LiH₃⁵⁺ as a chain of two pairs, lowest π state: a lower bound from the local energy of a combination of Slater functions

An electron moves around these fixed nuclei, with positions (x, y, z) in bohr:
  1: charge 3 at (0, 0, −0.47)
  2: charge 1 at (0, 0, 1.53)
  3: charge 1 at (0, 0, 4.53)
  4: charge 1 at (0, 0, 6.53)
E is the lowest level that is odd in x. In atomic units, without the constant repulsion between the nuclei, H = −∇²/2 + V, where V is the sum over the nuclei of −(charge)/(distance from the nucleus). The lowest such state is χ = x times a positive function, as it has no nodes beyond those that its symmetry forces. Since ∇²χ = 0, ∇²(χf) = χΔf, where Δf = ∇²f + 2∇χ·∇f/χ.
A variational calculation with many Gaussians gives E ≈ −1.9237 (computed). The task is to prove a lower bound without a basis set.

Terms that are alike share a coefficient, and are written as sums:
  Σ is over all the nuclei
  Σ_A is over nucleus 1
  Σ_B is over nucleus 2
  Σ_C is over nucleus 3
  Σ_K is over the pair (1, 2), 2.0 apart
  Σ_L is over the pair (3, 4), 2.0 apart
  Σ_M is over the pair (2, 3), 3.0 apart
Inside a sum, a is the electron's distance from the first nucleus and b from the second. So |∇a| = 1 and Δa = 4/a, and c = ∇a·∇b is the cosine of the angle between the directions to the two nuclei. Also r² = x² + y² + z².

For a positive function P, which may have cusps but no kink across a surface, the local energy of φ = χP is
  W = Hφ/φ = V − ΔP/(2P).
For any state ψ of this symmetry, integration by parts gives ⟨ψ|H − W|ψ⟩ = ∫|∇ψ − ψ∇φ/φ|²/2 ≥ 0, so E ≥ inf W (Barta's inequality). If P is a linear combination of fixed functions, W ≥ a given bound is one linear constraint on the coefficients for each point, so the best bound comes from linear programs, and needs no integrals. Only a few constraints are active. Adding a multiple of f to P changes W at the rate ((V − W)f − Δf/2)/P. The sum of these rates, weighted by the active constraints' Lagrange multipliers, is the rate at which the best bound starts to change, so it gives the coefficient's sign. The exception is an f that outgrows P far away, as a negative coefficient would then make P negative. Limits are for ε → 0⁺. Where W diverges, the constraint is that its leading coefficient is not negative, and the rates are those of that coefficient. The rates use the printed coefficients. Multipliers and optimized values are only computed. The multipliers add up to 1, apart from those where W diverges, and negligible ones are left out. “Proved” means that P > 0 and W ≥ the bound were verified for all configurations by interval arithmetic on boxes, with 1/r as a coordinate far away, and with each pole bounded through its coefficient. Proved bounds are rounded down, and the gaps and their percentages come from the bounds and E as printed.

Far away, W tends to −k²/2 if P falls off as exp(−kr), so the bound can only approach E if k ≤ √(−2E) ≈ 1.96. Start with equal orbitals on all the nuclei, P = Σ(exp(−1.7a)). At a nucleus, W has a pole with coefficient 3.4/P minus the charge. For one nucleus of each kind:
  nucleus 1: P ≈ 1.034, coefficient 0.288
  nucleus 2: P ≈ 1.040, coefficient 2.269
  nucleus 3: P ≈ 1.040, coefficient 2.269
  nucleus 4: P ≈ 1.034, coefficient 2.288
No pole is negative, and E ≥ −2.67 is proved, which leaves a gap of 0.75 to the computed E. W is lowest at (0, 0, 0.3), 0.77 from nucleus 1, which is constraint (1).

Each new term comes from a scan of simple ones, with exponents and constants sized from the variational calculation. Every candidate in turn is added, with all the coefficients roughly optimized, and is set aside if that fails or makes them very large. One of the rest is picked by how close its bound comes to the computed E, with a penalty for a long formula. The other candidates shown are sampled afterwards, favouring those that gain, but leaving out any that beat it or nearly tie. Pairs of the candidates shown are tried too, though some may be skipped. A pair is kept only if it looks clearly better than those tried that include the term picked and have no tiny coefficient. The search also tries dropping a term that it added earlier. These tries are reported only when they are adopted.

Round 1. About 110 candidates are tried for a term βf, including these:
  f = Σ_M(exp(−1.7b)/(5 + a)), Δf = Σ_M((−6.8/(b(5 + a)) + 2.89/(5 + a) − 4/(a(5 + a)²) + 3.4c/(5 + a)² + 2/(5 + a)³) exp(−1.7b)).
  f = Σ_K(exp(−1.5a − 1.5b)), Δf = Σ_K((−6/a − 6/b + 4.5 + 4.5c) exp(−1.5a − 1.5b)).
  f = Σ_C(exp(−1.7a)), Δf = Σ_C((2.89 − 6.8/a) exp(−1.7a)).
  f = Σ_M((a − b) exp(−1.7a)), Δf = Σ_M((4/a − 6.8(a − b)/a − 4/b + 3.4(c − 1) + 2.89(a − b)) exp(−1.7a)).
  f = Σ_C(exp(−3a)), Δf = Σ_C((9 − 12/a) exp(−3a)).
  f = Σ_K(exp(−1.36a − 0.34b)), Δf = Σ_K((−5.44/a − 1.36/b + 0.1156(17 + 8c)) exp(−1.36a − 0.34b)).
With all the coefficients optimized again:
  f | rate at (1) | best β | bound
  Σ_M(exp(−1.7b)/(5 + a)) | −0.00096 | no gain (meaning under about 1% of what is left to gain)
  Σ_K(exp(−1.5a − 1.5b)) | 0.49 | 2.7 | −2.25
  Σ_C(exp(−1.7a)) | −0.0059 | no gain
  Σ_M((a − b) exp(−1.7a)) | 0.70 | 0.11 | −2.62
  Σ_C(exp(−3a)) | −0.000043 | no gain
  Σ_K(exp(−1.36a − 0.34b)) | 0.66 | 2.1 | −2.06
Keep Σ_K(exp(−1.36a − 0.34b)), so that P = Σ(exp(−1.7a)) + β Σ_K(exp(−1.36a − 0.34b)).
With β = 2.09, E ≥ −2.063 is proved, which leaves a gap of 0.14.
At the optimum, the active constraints are:
  (1) (0.7, 0, 0.3), 1.0 from nucleus 1: multiplier 0.92
  (2) (0, 0, −0.53), 0.060 from nucleus 1: multiplier 0.08

Round 2. About 110 candidates are tried for a term γf, including these:
  f = Σ_L(exp(−1.7a − 0.85b)), Δf = Σ_L((−6.8/a − 3.4/b + 0.7225(5 + 4c)) exp(−1.7a − 0.85b)).
  f = Σ_C(a³ exp(−1.7a)), Δf = Σ_C((18a − 17a² + 2.89a³) exp(−1.7a)). It outgrows P far away, so γ ≥ 0.
  f = Σ_K((a + b)² exp(−0.85a − 0.85b)), Δf = Σ_K((8(a + b)/a − 3.4(a + b)²/a + 8(a + b)/b − 3.4(a + b)²/b + 4(1 + c) − 6.8(1 + c)(a + b) + 1.445(1 + c)(a + b)²) exp(−0.85a − 0.85b)). It outgrows P far away, so γ ≥ 0.
  f = Σ_K((a² − b²) exp(−3a)), Δf = Σ_K((−24a + 12b²/a + 9a² − 9b² + 12bc) exp(−3a)).
  f = Σ_L(exp(−1.36a − 0.34b)), Δf = Σ_L((−5.44/a − 1.36/b + 0.1156(17 + 8c)) exp(−1.36a − 0.34b)).
  f = Σ_A(exp(−3a)), Δf = Σ_A((9 − 12/a) exp(−3a)).
With all the coefficients optimized again:
  f | rates at (1), (2) | weighted sum | best γ | bound
  Σ_L(exp(−1.7a − 0.85b)) | −0.000024, −0.000012 | −0.000023 | no gain
  Σ_C(a³ exp(−1.7a)) | −0.18, −0.62 | −0.22 | no gain
  Σ_K((a + b)² exp(−0.85a − 0.85b)) | −2.0, −20 | −3.4 | no gain
  Σ_K((a² − b²) exp(−3a)) | 0.73, −93 | −6.8 | −0.029 | −1.995
  Σ_L(exp(−1.36a − 0.34b)) | −0.0016, −0.0024 | −0.0017 | −0.99 | −2.061
  Σ_A(exp(−3a)) | −0.050, 21 | 1.6 | 0.44 | −2.004
Keep Σ_K((a² − b²) exp(−3a)), so that P = Σ(exp(−1.7a)) + β Σ_K(exp(−1.36a − 0.34b)) + γ Σ_K((a² − b²) exp(−3a)).
With γ = −0.03 and β = 3.8, E ≥ −1.996 is proved, which leaves a gap of 0.072.
At the optimum, the active constraints are:
  (1) (2.3, 0, 2.7), 2.6 from nucleus 2: multiplier 0.62
  (2) (1.3, 0, 0.4), 1.6 from nucleus 1: multiplier 0.35
  (3) (0.5, 0, −0.6), 0.52 from nucleus 1: multiplier 0.03

Round 3. So far k = 1.7. Try other values in P = Σ(exp(−ka)) + β Σ_K(exp(−0.8ka − 0.2kb)) + γ Σ_K((a² − b²) exp(−3a)), optimizing the coefficients for each:
  k = 1.4: set aside (meaning that the optimization failed, or made a coefficient far larger)
  k = 1.5: set aside
  k = 1.7: −1.995
  k = 1.8: −2.079
  k = 1.9: −2.192
So k stays at 1.7.

Round 4. About 110 candidates are tried for a term δf, including these:
  f = Σ_K((a + b) exp(−0.85a − 0.85b)), Δf = Σ_K((4/a − 3.4(a + b)/a + 4/b − 3.4(a + b)/b − 3.4(1 + c) + 1.445(1 + c)(a + b)) exp(−0.85a − 0.85b)). It outgrows P far away, so δ ≥ 0.
  f = Σ_B(a exp(−3a)), Δf = Σ_B((4/a − 18 + 9a) exp(−3a)).
  f = Σ_M((a + b) exp(−0.85a − 0.85b)), Δf = Σ_M((4/a − 3.4(a + b)/a + 4/b − 3.4(a + b)/b − 3.4(1 + c) + 1.445(1 + c)(a + b)) exp(−0.85a − 0.85b)). It outgrows P far away, so δ ≥ 0.
  f = Σ_K(b exp(−1.7a)), Δf = Σ_K((4/b − 6.8b/a + 2.89b − 3.4c) exp(−1.7a)). It outgrows P far away, so δ ≥ 0.
  f = Σ_M(exp(−0.34a − 1.36b)), Δf = Σ_M((−1.36/a − 5.44/b + 0.1156(17 + 8c)) exp(−0.34a − 1.36b)).
With all the coefficients optimized again:
  f | rates at (1), (2), (3) | weighted sum | best δ | bound
  Σ_K((a + b) exp(−0.85a − 0.85b)) | 0.27, 0.095, −0.49 | 0.19 | 0.022 | −1.992
  Σ_B(a exp(−3a)) | −0.040, −0.022, −0.012 | −0.033 | −1.6 | −1.966
  Σ_M((a + b) exp(−0.85a − 0.85b)) | 1.2, −0.056, −0.049 | 0.72 | 0.18 | −1.978
  Σ_K(b exp(−1.7a)) | −0.0015, −0.19, 0.32 | −0.058 | no gain
  Σ_M(exp(−0.34a − 1.36b)) | 0.078, −0.0051, −0.0016 | 0.047 | 0.69 | −1.986
Keep Σ_B(a exp(−3a)), so that P = Σ(exp(−1.7a)) + β Σ_K(exp(−1.36a − 0.34b)) + γ Σ_K((a² − b²) exp(−3a)) + δ Σ_B(a exp(−3a)).
With δ = −1.6, γ = −0.08 and β = 4.5, E ≥ −1.966 is proved, which leaves a gap of 0.042.
At the optimum, the active constraints are:
  (1) (0.9, 0, −0.5), 0.90 from nucleus 1: multiplier 0.89
  (2) (1, 0, 1), 1.1 from nucleus 2: multiplier 0.11

Round 5. About 110 candidates are tried for a term ηf, including these:
  f = Σ_M(a exp(−1.7b)), Δf = Σ_M((4/a − 6.8a/b + 2.89a − 3.4c) exp(−1.7b)). It outgrows P far away, so η ≥ 0.
  f = Σ_L((a − b) exp(−1.7a)), Δf = Σ_L((4/a − 6.8(a − b)/a − 4/b + 3.4(c − 1) + 2.89(a − b)) exp(−1.7a)).
  f = Σ_K(exp(−0.85a − 1.7b)), Δf = Σ_K((−3.4/a − 6.8/b + 0.7225(5 + 4c)) exp(−0.85a − 1.7b)).
  f = exp(−1.7√(5 + r²)), Δf = (2.89r²/(5 + r²) + 1.7r²/((5 + r²)√(5 + r²)) − 8.5/√(5 + r²)) exp(−1.7√(5 + r²)).
With all the coefficients optimized again:
  f | rates at (1), (2) | weighted sum | best η | bound
  Σ_M(a exp(−1.7b)) | −0.0011, −0.011 | −0.0022 | no gain
  Σ_L((a − b) exp(−1.7a)) | 0.0011, 0.014 | 0.0025 | 0.22 | −1.965
  Σ_K(exp(−0.85a − 1.7b)) | −0.014, 0.074 | −0.0043 | −0.44 | −1.964
  exp(−1.7√(5 + r²)) | −0.013, 0.0012 | −0.011 | −0.92 | −1.960
Keep exp(−1.7√(5 + r²)), so that P = Σ(exp(−1.7a)) + β Σ_K(exp(−1.36a − 0.34b)) + γ Σ_K((a² − b²) exp(−3a)) + δ Σ_B(a exp(−3a)) + η exp(−1.7√(5 + r²)).
With η = −0.9, δ = −1.5, γ = −0.09 and β = 5.4, E ≥ −1.96 is proved, which leaves a gap of 0.036.
At the optimum, the active constraints are:
  (1) (1.31, 0, 0.95), 1.4 from nucleus 2: multiplier 0.58
  (2) (1, 0, −0.7), 1.0 from nucleus 1: multiplier 0.42

Round 6. About 110 candidates are tried for a term ζf, including these:
  f = Σ_A(exp(−1.7a)/(1 + a)), Δf = Σ_A((−6.8/(a(1 + a)) + 2.89/(1 + a) − 4/(a(1 + a)²) + 3.4/(1 + a)² + 2/(1 + a)³) exp(−1.7a)).
  f = Σ_L(exp(−1.7a)/(1 + b)), Δf = Σ_L((−6.8/(a(1 + b)) + 2.89/(1 + b) − 4/(b(1 + b)²) + 3.4c/(1 + b)² + 2/(1 + b)³) exp(−1.7a)).
  f = Σ_L(b exp(−1.7a)), Δf = Σ_L((4/b − 6.8b/a + 2.89b − 3.4c) exp(−1.7a)). It outgrows P far away, so ζ ≥ 0.
  f = Σ_L(exp(−1.7a)/(5 + b)), Δf = Σ_L((−6.8/(a(5 + b)) + 2.89/(5 + b) − 4/(b(5 + b)²) + 3.4c/(5 + b)² + 2/(5 + b)³) exp(−1.7a)).
  f = Σ_A(exp(−3a)).
  f = Σ_K(exp(−1.7a)/(1 + b)), Δf = Σ_K((−6.8/(a(1 + b)) + 2.89/(1 + b) − 4/(b(1 + b)²) + 3.4c/(1 + b)² + 2/(1 + b)³) exp(−1.7a)).
  f = Σ_K(a exp(−1.7b)), Δf = Σ_K((4/a − 6.8a/b + 2.89a − 3.4c) exp(−1.7b)). It outgrows P far away, so ζ ≥ 0.
With all the coefficients optimized again:
  f | rates at (1), (2) | weighted sum | best ζ | bound
  Σ_A(exp(−1.7a)/(1 + a)) | −0.029, 0.0055 | −0.015 | −0.33 | −1.955
  Σ_L(exp(−1.7a)/(1 + b)) | −0.0010, −0.000049 | −0.00060 | −1.4 | −1.959
  Σ_L(b exp(−1.7a)) | −0.028, −0.0025 | −0.017 | no gain
  Σ_L(exp(−1.7a)/(5 + b)) | −0.00062, −0.000032 | −0.00037 | −5.3 | −1.958
  Σ_A(exp(−3a)) | −0.020, −0.021 | −0.020 | −0.19 | −1.957
  Σ_K(exp(−1.7a)/(1 + b)) | −0.011, 0.0017 | −0.0057 | −1.7 | −1.953
  Σ_K(a exp(−1.7b)) | −0.027, −0.055 | −0.039 | no gain
Keep Σ_K(exp(−1.7a)/(1 + b)), so that P = Σ(exp(−1.7a)) + β Σ_K(exp(−1.36a − 0.34b)) + γ Σ_K((a² − b²) exp(−3a)) + δ Σ_B(a exp(−3a)) + η exp(−1.7√(5 + r²)) + ζ Σ_K(exp(−1.7a)/(1 + b)).
With ζ = −1.7, η = −2.6, δ = −1.54, γ = −0.08 and β = 5.6, E ≥ −1.954 is proved, which leaves a gap of 0.030.

In all, P = Σ(exp(−1.7a)) + 5.6 Σ_K(exp(−1.36a − 0.34b)) − 0.08 Σ_K((a² − b²) exp(−3a)) − 1.54 Σ_B(a exp(−3a)) − 2.6 exp(−1.7√(5 + r²)) − 1.7 Σ_K(exp(−1.7a)/(1 + b))
gives E ≥ −1.954. The gap is 1.6% of the binding energy, −E.